Does a stack of two dielectric layers reflect at every angle up to 60°?

An infinite stack of period 1 has thicknesses d = 0.3 and 0.7 and permittivities ε = 8 and 16. Let ν be the period over the vacuum wavelength, and λ = (2πν)². Light that has angle θ in vacuum obeys −(p u′)′ = λ w u, with p = 1 and w = ε − sin²θ for TE waves, or p = 1/ε and w = 1 − sin²θ/ε for TM waves. The first gap runs from ν₁ to ν₂. Is any frequency in it for both polarizations and all θ ≤ 60°?

Bounds are rounded outwards (lower ones down, upper ones up). Percentages come from the printed numbers.

As θ grows w falls, so by min–max every edge rises, and only ν₂ at 0° and ν₁ at 60° matter. At 0° the two polarizations have the same bands, so start there with TE. The edges are the two lowest antiperiodic eigenvalues λⱼ = 1/xⱼ, and by Hadamard's theorem the period's transfer matrix has (2 + tr T)/4 = Π(1 − λxⱼ). A layer with r = d/p, m = wd and φ² = λrm multiplies (u, pu′) by [[cos φ, r sin φ/φ], [−λm sin φ/φ, cos φ]]. The running product T is a power series with exact rational coefficients, shown here cut short and rounded:

through layer | r | m | T₁₁ | T₁₂ | T₂₁ | T₂₂
1 | 0.3 | 2.4 | 1 − 0.36λ + 0.0216λ² | 0.3 − 0.036λ | −2.4λ + 0.288λ² | 1 − 0.36λ + 0.0216λ²
2 | 0.7 | 11.2 | 1 − 5.96λ + 6.3907λ² | 1 − 2.3787λ | −13.6λ + 28.363λ² | 1 − 7.64λ + 8.7875λ²

The full, unrounded product has
(2 + tr T)/4 ≈ 1 − 3.4 λ + 3.79453 λ² − 1.68663 λ³ + 0.401127 λ⁴ − 0.0593384 λ⁵ + …

The xⱼ are the Green's operator's eigenvalues, all positive, and Newton's identities give its traces sₙ = Σ xⱼⁿ:
s₁ = Σr Σm/4 = 1×13.6/4 = 3.4
s₂ ≈ 3.4 s₁ − 3.79453 × 2 ≈ 3.97094
s₃ ≈ 3.4 s₂ − 3.79453 s₁ + 1.68663 × 3 ≈ 5.65968
s₄ ≈ 3.4 s₃ − 3.79453 s₂ + 1.68663 s₁ − 0.401127 × 4 ≈ 8.30510
s₅ ≈ 3.4 s₄ − 3.79453 s₃ + 1.68663 s₂ − 0.401127 s₁ + 0.0593384 × 5 ≈ 12.3919

Since x₁ ≤ s₁, ν₁ ≥ 0.0863 (Lyapunov, Krein). The ratio sₙ/sₙ₋₁ bounds x₁ from below, being a weighted mean of the xⱼ. Likewise the roots of (s₃ − xs₂)(s₅ − xs₄) = (s₄ − xs₃)² are Ritz values, and bound x₁ and x₂ from below. From these s₂ to s₅, x² − 2.3264x + 1.2243 ≈ 0, so x₁ ≥ 1.5219 and x₂ ≥ 0.804. Each leaves less of s₅ for the other: x₁⁵ + x₂⁵ ≤ s₅, with x₂ ≤ x₁, gives x₁ ≤ 1.6453 and x₂ ≤ 1.34. The exact traces confirm all four. Without rounding, in terms of ν = 1/(2π√x), and ending at other traces, against a true gap of about 0.020079 (uncertified, from the roots of 2 + tr T):

last trace | ν₁ | ν₂ | share of the gap proved
1 | ≥ 0.0863 | ≥ 0.122 | none
2 | [0.112, 0.148] | ≥ 0.134 | none
3 | [0.119, 0.134] | ≥ 0.134 | none
4 | [0.1221, 0.1312] | [0.135, 0.371] | 18.9%
5 | [0.1240, 0.1291] | [0.137, 0.178] | 39.3%
6 | [0.12587, 0.12688] | [0.1432, 0.1500] | 81.3%
7 | [0.12626, 0.12638] | [0.14586, 0.14683] | 97.0%
8 | [0.126309, 0.126321] | [0.14632, 0.14645] | 99.6%
9 | [0.1263139, 0.1263150] | [0.146384, 0.146401] | 99.95%

For TM at 60°:

through layer | r | m | T₁₁ | T₁₂ | T₂₁ | T₂₂
1 | 2.4 | 0.271875 | 1 − 0.32625λ + 0.017740λ² | 2.4 − 0.261λ | −0.271875λ + 0.029566λ² | 1 − 0.32625λ + 0.017740λ²
2 | 11.2 | 0.6671875 | 1 − 7.1075λ + 7.6867λ² | 13.6 − 26.831λ | −0.93906λ + 2.0940λ² | 1 − 5.6638λ + 5.7316λ²

The full, unrounded product has
(2 + tr T)/4 ≈ 1 − 3.1928125 λ + 3.35459 λ² − 1.40456 λ³ + 0.314697 λ⁴ − 0.0438581 λ⁵ + …

s₁ = Σr Σm/4 = 13.6×0.9390625/4 = 3.1928125
s₂ ≈ 3.1928125 s₁ − 3.35459 × 2 ≈ 3.48487
s₃ ≈ 3.1928125 s₂ − 3.35459 s₁ + 1.40456 × 3 ≈ 4.62964
s₄ ≈ 3.1928125 s₃ − 3.35459 s₂ + 1.40456 s₁ − 0.314697 × 4 ≈ 6.31697
s₅ ≈ 3.1928125 s₄ − 3.35459 s₃ + 1.40456 s₂ − 0.314697 s₁ + 0.0438581 × 5 ≈ 8.74759

From these s₂ to s₅, x² − 2.1351x + 1.0238 ≈ 0, so x₁ ≥ 1.4079 and x₂ ≥ 0.727. Then x₁ ≤ 1.5359 and x₂ ≤ 1.27. The exact traces confirm all four. Without rounding, in terms of ν = 1/(2π√x), and ending at other traces, against a true gap of about 0.018895:

last trace | ν₁ | ν₂ | share of the gap proved
1 | ≥ 0.0890 | ≥ 0.125 | none
2 | [0.116, 0.153] | ≥ 0.138 | none
3 | [0.123, 0.139] | ≥ 0.138 | none
4 | [0.1264, 0.1361] | [0.139, 0.398] | 15.3%
5 | [0.1284, 0.1342] | [0.141, 0.187] | 36.0%
6 | [0.1305, 0.1319] | [0.1465, 0.1542] | 77.3%
7 | [0.13105, 0.13121] | [0.1494, 0.1506] | 96.3%
8 | [0.131116, 0.131131] | [0.14994, 0.15008] | 99.5%
9 | [0.1311220, 0.1311235] | [0.150008, 0.150026] | 99.9%

So ν₁ at 60° lies in [0.1311220, 0.1311235] for TM, and nine traces likewise put it in [0.12944, 0.12945] for TE, against [0.146384, 0.146401] for ν₂ at 0°. Hence 0.1311235 < ν < 0.146384 is in the gap throughout, which is 76% of the gap proved at 0°.